Envelope bounds from Coulomb and oscillator tangents

(a) A particle in three dimensions has H = −∇² + V with V = ln(r² + 2) − 1/(2(r + 2)) (ħ²/2m = 1). E(n, ℓ) is the level with n radial nodes and angular momentum ℓ. Enclose E(0, 1), E(0, 4) and E(1, 2).
(b) As in (a), with V = ln(r² + 2) − 4/(r + 2).

Bounds are rounded outwards (lower ones down, upper ones up). Percentage gaps come from the rounded numbers as printed.

(a) Here V′ = 2r/(r² + 2) + 1/(2(r + 2)²), and
  (r²V′)′ = 2r/(r + 2)³ + 2r²(r² + 6)/(r² + 2)² ≥ 0
  (V′/r)′ = −(3r + 2)/(2r²(r + 2)³) − 4r/(r² + 2)² ≤ 0
So V is convex in −1/r and concave in r². It lies above each tangent A − Z/r, with levels A − Z²/(2n + 2ℓ + 2)², and below each tangent B + ω²r², with levels B + ω(4n + 2ℓ + 3).

E(0, 1). The best Coulomb contact solves r³V′ = 8, near r = 2.30. At r = 7/3, Z = r²V′ = 241717/67938 and A = V + rV′ = 15959/11323 + ln(67/9), so E ≥ 15959/11323 + ln(67/9) − (241717/271752)² > 2.625. For the oscillator r³V′ = 25/2 near 2.76. At r = 3, ω² = V′/(2r) = 311/3300 and B = V − rV′/2 = ln 11 − 1043/1100, so E ≤ ln 11 − 1043/1100 + 5√(311/3300) < 2.985.

E(0, 4). The best Coulomb contact solves r³V′ = 50, near r = 5.12. At r = 5, Z = r²V′ = 25175/2646 and A = V + rV′ = 2423/1323 + ln 27, so E ≥ 2423/1323 + ln 27 − (5035/5292)² > 4.222. For the oscillator r³V′ = 121/2 near 5.60. At r = 6, ω² = V′/(2r) = 787/29184 and B = V − rV′/2 = ln 38 − 2513/2432, so E ≤ ln 38 − 2513/2432 + 11√(787/29184) < 4.411.

E(1, 2). The best Coulomb contact solves r³V′ = 32, near r = 4.16. At r = 4, Z = r²V′ = 22/3 and A = V + rV′ = 7/4 + ln 18, so E ≥ 7/4 + ln 18 − (11/12)² = 131/144 + ln 18 > 3.800. For the oscillator r³V′ = 121/2 near 5.60. At r = 6, ω² = V′/(2r) = 787/29184 and B = V − rV′/2 = ln 38 − 2513/2432, so E ≤ ln 38 − 2513/2432 + 11√(787/29184) < 4.411.

The bounds, and their gap as a share of the state's kinetic energy, are
level | lower | upper | numerical (uncertified) | kinetic energy (uncertified) | gap
E(0, 1) | 2.625 | 2.985 | 2.8407 | 0.769 | 47%
E(0, 4) | 4.222 | 4.411 | 4.3103 | 0.952 | 20%
E(1, 2) | 3.800 | 4.411 | 4.1378 | 0.916 | 67%

(b) Here V′ = 2r/(r² + 2) + 4/(r + 2)², and
  (r²V′)′ = 16r/(r + 2)³ + 2r²(r² + 6)/(r² + 2)² ≥ 0
  (V′/r)′ = −4(3r + 2)/(r²(r + 2)³) − 4r/(r² + 2)² ≤ 0
So V is convex in −1/r and concave in r².

E(0, 1). The best Coulomb contact solves r³V′ = 8, near r = 2.07. At r = 2, Z = r²V′ = 11/3 and A = V + rV′ = 5/6 + ln 6, so E ≥ 5/6 + ln 6 − (11/12)² = ln 6 − 1/144 > 1.78. For the oscillator r³V′ = 25/2 near 2.50. At r = 5/2, ω² = V′/(2r) = 716/4455 and B = V − rV′/2 = ln(33/4) − 1687/891, so E ≤ ln(33/4) − 1687/891 + 5√(716/4455) < 2.23.

E(0, 4). The best Coulomb contact solves r³V′ = 50, near r = 4.71. At r = 9/2, Z = r²V′ = 152037/15041 and A = V + rV′ = 24530/15041 + ln(89/4), so E ≥ 24530/15041 + ln(89/4) − (152037/150410)² > 3.71. For the oscillator r³V′ = 121/2 near 5.17. At r = 5, ω² = V′/(2r) = 299/6615 and B = V − rV′/2 = ln 27 − 2251/1323, so E ≤ ln 27 − 2251/1323 + 11√(299/6615) < 3.94.

E(1, 2). The best Coulomb contact solves r³V′ = 32, near r = 3.81. At r = 4, Z = r²V′ = 80/9 and A = V + rV′ = 14/9 + ln 18, so E ≥ 14/9 + ln 18 − (10/9)² = 26/81 + ln 18 > 3.21. For the oscillator r³V′ = 121/2 near 5.17. At r = 5, ω² = V′/(2r) = 299/6615 and B = V − rV′/2 = ln 27 − 2251/1323, so E ≤ ln 27 − 2251/1323 + 11√(299/6615) < 3.94.

The bounds, and their gap as a share of the state's kinetic energy, are
level | lower | upper | numerical (uncertified) | kinetic energy (uncertified) | gap
E(0, 1) | 1.78 | 2.23 | 2.043 | 0.943 | 48%
E(0, 4) | 3.71 | 3.94 | 3.814 | 1.12 | 21%
E(1, 2) | 3.21 | 3.94 | 3.600 | 1.08 | 68%